Quantum bond vibrations in a C₁₂H₁₀²⁺ skeleton with one four-membered ring and one five-membered ring

In a Su–Schrieffer–Heeger model without Coulomb terms, 10 π electrons in all, each of spin ½, move on 12 carbon atoms, bonded along 1–2–3–4–5–6–7–8–9–10–11, 2–12–4, 3–7. The one-electron matrix h has −t on each of the 13 bonds, and each t is the coordinate of its own untruncated oscillator, with the potential (t − 1)²/κ and the quantum ω. In units of an unstrained bond's hopping, κ = 0.5 and ω = 0.05. Enclose the ground energy E, counted from the free oscillators' zero-point energy.

Bounds are rounded outwards (lower ones down, upper ones up), and both terms of a bond's energy are rounded so as to lower it. The tables' gaps come from the printed numbers.

At t = 1, det(x + h) = x¹² − 13x¹⁰ + 58x⁸ − 2x⁷ − 109x⁶ + 8x⁵ + 83x⁴ − 8x³ − 20x² + 2x + 1. The occupied Hückel levels are −2.494, −1.770, −1.419, −1.070, −0.521, which give −14.548. A Lewis structure that doubles 1–2, 3–7, 4–12, 5–6, 8–9, at t = 1.5, gives E ≤ −5·2.5 = −12.5.

At any geometry the electrons' energy is at least −tr|X| − 2μ, with X = h − μ, and tr|X| ≤ tr(A + XA⁻¹X)/2 for every matrix A > 0. That is quadratic in the t's, so H lies above a set of softened harmonic oscillators. For μ = 0 and a diagonal A, each atom adds −A/2. A bond gains −ct², with c the mean of 1/A on its two atoms, and its ground energy is −c/(1 − κc) + (ω/2)(√(1 − κc) − 1).
A = 2, as in McClelland's bound, gives E ≥ −12·1 − 13(0.6667 + 0.0034) = −20.7113. Better, take A = 1.4 on the two atoms with one bond, 1.9 on the six atoms with two bonds and 2.3 on the four atoms with three bonds:
one bond of type 1–2: c = 165/266, 1 − κc = 367/532, energy −0.8992 − 0.0043
one bond of type 1–3: c = 185/322, 1 − κc = 459/644, energy −0.8062 − 0.0039
three bonds of type 2–2: c = 10/19, 1 − κc = 14/19, energy −0.7143 − 0.0036
five bonds of type 2–3: c = 210/437, 1 − κc = 332/437, energy −0.6326 − 0.0033
three bonds of type 3–3: c = 10/23, 1 − κc = 18/23, energy −0.5556 − 0.0029
So E ≥ −(2·1.4 + 6·1.9 + 4·2.3)/2 − 1·0.9035 − 1·0.8101 − 3·0.7179 − 5·0.6359 − 3·0.5585 = −20.4223.

From above, relaxing the bonds to t = 1 + κp, with p the bond order, moves the levels to −3.11, −2.31, −1.85, −1.44, −0.75, at an elastic cost of 2.193. From the unrounded levels, that determinant gives E ≤ −16.714, and mixing in states with one phonon and one electron–hole pair gives E ≤ −16.740 (30 ms). The unrounded levels' HOMO–LUMO gap goes from 0.169 to 0.305. The tables give upper minus lower bound relative to the upper bound's gain over Hückel, here 2.192. The choice A = |X|, with μ at the Fermi level, makes the inequality exact at one geometry. At the relaxed one its diagonal is 1.16, 2.04, 1.69, 1.94, 1.65, 1.64, 2.00, 1.68, 1.66, 1.82, 1.28, 1.54. The first two rows are worked above, and the last bound is a separate certificate with a full matrix A.
A | E ≥ | gap
a number | −20.7113 | 181%
by number of bonds | −20.4223 | 168%
|X| with every t ≈ 1.28 | no bound: the oscillators are unstable | undefined
|X| at the relaxed geometry | no bound: the oscillators are unstable | undefined
optimized (30 ms) | −16.873 | 6.1%

The optimized A leaves frequencies of 0.23, 0.36, 0.39, 0.44, 0.50, 0.52, 0.64, 0.65, 0.69, 0.79, 0.82, 0.85, 0.87 times ω. Against the determinant it loses 0.159, 17% of that in the potential's minimum and 83% in zero-point energy, while the phonon admixture gains 0.026. Uncertified:
bonds | Hückel p | relaxed t | mean t in the lower bound
1–2 | 0.73 | 1.36 | 1.36
2–3 | 0.48 | 1.26 | 1.23
2–12 | 0.37 | 1.16 | 1.18
3–4 | 0.33 | 1.12 | 1.14
3–7 | 0.40 | 1.19 | 1.22
4–5 | 0.54 | 1.27 | 1.27
4–12 | 0.66 | 1.36 | 1.33
5–6 | 0.66 | 1.32 | 1.33
6–7 | 0.57 | 1.29 | 1.27
7–8 | 0.59 | 1.28 | 1.28
8–9 | 0.62 | 1.34 | 1.32
9–10 | 0.57 | 1.26 | 1.27
10–11 | 0.77 | 1.41 | 1.40

one change | range of relaxed t | E ≥, relaxed A | E ≥, optimized A | E ≤ | gap
ω = 0.03 | as above | unstable | −16.819 | −16.730 | 4.1%
ω = 0.3 | as above | unstable | −17.394 | −16.836 | 24%
ω = 0.5 | as above | unstable | −17.729 | −16.894 | 36%
ω = 1 | as above | unstable | −18.453 | −17.002 | 59%
κ = 0.1 | 1.03 to 1.08 | −15.017 | −15.015 | −14.984 | 7.1%
κ = 0.2 | 1.06 to 1.16 | −15.487 | −15.479 | −15.421 | 6.6%
κ = 0.3 | 1.09 to 1.24 | −15.961 | −15.943 | −15.859 | 6.4%
κ = 1.2 | 1.05 to 2.11 | unstable | −20.245 | −19.899 | 6.5%
κ = 1.5 | 1.00 to 2.41 | unstable | −21.757 | −21.290 | 6.9%